The least central charge that holds a charge −1/16 of mass 144 beside an electron, in an S state

In continuous space, with ħ = 1, take particle 1 of mass 1 and charge −1, particle 2 of mass 144 and charge −1/16, and a fixed centre of charge Z:
H = p₁²/2 + p₂²/288 − Z/r₁ − 0.0625Z/r₂ + 0.0625/r₁₂,
with r₁ and r₂ measured from the centre. The sector with L = 0 and even parity has a level below the 1s energy of particle 1 and the centre exactly when Z exceeds a critical value Z*. Enclose Z*.

Bounds are rounded outwards (lower ones down, upper ones up), with the final value of Z rounded down. Gaps come from the printed numbers, as does the percentage, which is rounded down.

Scaling. In the Bohr units of particle 1 and the centre, with λ = 1/Z, binding means that M(λ) = p₁²/2 + 0.006944p₂²/2 − 1/r₁ − 0.0625/r₂ + 0.0625λ/r₁₂ + ½ has a negative level. M rises with λ, so one trial function bounds λ* = 1/Z* from below. An upper bound needs a proof that M ≥ 0.

Counting levels. With Π the projector on particle 1's 1s state, Cauchy–Schwarz gives 1/r₁₂ ≥ Π/d(r₂), where d(r) = r + 1/r − (1/r + ½)exp(−2r) is the mean of r₁₂ in that state. Outside Π, M is then at least ½ − ⅛ − 0.28125 = 0.09375. So M has no more negative levels than p²/288 + v in the s wave, with v = (1/16)(λ/d − 1/r). At λ = 1.88, v is −0.051, 0.0029, 0.016, 0.012, 0.0066 and 0.0034 at r = 0.5, 1, 2, 4, 8 and 16. By Sturm's theorem, the nodes of the zero-energy solution in a step potential below v bound the number of levels:
λ | nodes at r | levels, at most
1 | 0.21, 0.83, 2.6, 19 | 4
1.875 | 0.22, 2.3 | 2
1.88 | 0.22 | 1
1.9 | 0.22 | 1
6.83 | none | 0
The projection alone thus gives λ* ≤ 6.83.

Temple's bound for a coupling. M = M(1.88) has at most one negative direction, so any ψ with ⟨M⟩ < 0 gives M ≥ −|Mψ⟩⟨Mψ|/|⟨M⟩|. Cauchy–Schwarz bounds |Mψ⟩⟨Mψ| by K × 0.0625/r₁₂, with K = ⟨Mψ|16r₁₂|Mψ⟩. Hence λ* ≤ 1.88 + K/|⟨M⟩|, while any ψ gives λ* ≥ 1.88 − ⟨M⟩/⟨0.0625/r₁₂⟩. The two sides are optimized separately and evaluated in interval arithmetic, among
ψ = P(Ω) exp(−r₁ − 10r₂) + P(Ω − 1) exp(−1.2r₁ − 26r₂),
where each P(n) is any polynomial of degree n in r₁, r₂, r₁₂ (absent for n < 0).
Ω | terms | λ* ≥ | λ* ≤ | gap/(λ* − 1) | seconds
0 | 1 | 4.5 | 9.1 | 1.0 | 0.01
1 | 5 | 5.38 | 5.92 | 0.12 | 0.01
2 | 14 | 5.479 | 5.552 | 0.016 | 0.02
3 | 30 | 5.4881 | 5.4957 | 0.0017 | 0.06
4 | 55 | 5.48871 | 5.48957 | 1.9e-4 | 0.2
5 | 91 | 5.48875 | 5.48895 | 4.5e-5 | 0.6
6 | 140 | 5.488758 | 5.488855 | 2.2e-5 | 2
7 | 204 | 5.488759 | 5.488823 | 1.4e-5 | 4
8 | 285 | 5.488759 | 5.488802 | 9.6e-6 | 8
9 | 385 | 5.488759 | 5.488790 | 6.9e-6 | 20
At Ω = 0, for example, the upper bound's function has ⟨M⟩ ≈ −0.162 and K ≈ 1.16. Gaps are divided by λ* − 1 ≈ 4.49. The best bounds give 0.1821895 ≤ Z* ≤ 0.1821906.

What mattered at Ω = 7:
restriction | terms | λ* ≥ | λ* ≤ | gap/(λ* − 1)
no r₁₂ in P | 64 | 5.47 | 5.67 | 0.045
only even powers of r₁₂ | 120 | 5.487 | 5.551 | 0.014
P linear in r₁₂ | 113 | 5.48875 | 5.48910 | 7.8e-5
without exp(−1.2r₁ − 26r₂) | 120 | 5.488759 | 5.488826 | 1.5e-5

What follows. Binding survives a net Coulomb repulsion at long range, down to a central charge at least 81.78% below 1. In the last four rungs the best trial function at its threshold has ⟨r₁₂⟩ = 2.27, 2.27, 2.27 and 2.27 (uncertified), and in the last ⟨1/r₁₂⟩ = 0.657. For Z between Z* and 0.531 the sector has exactly one bound level.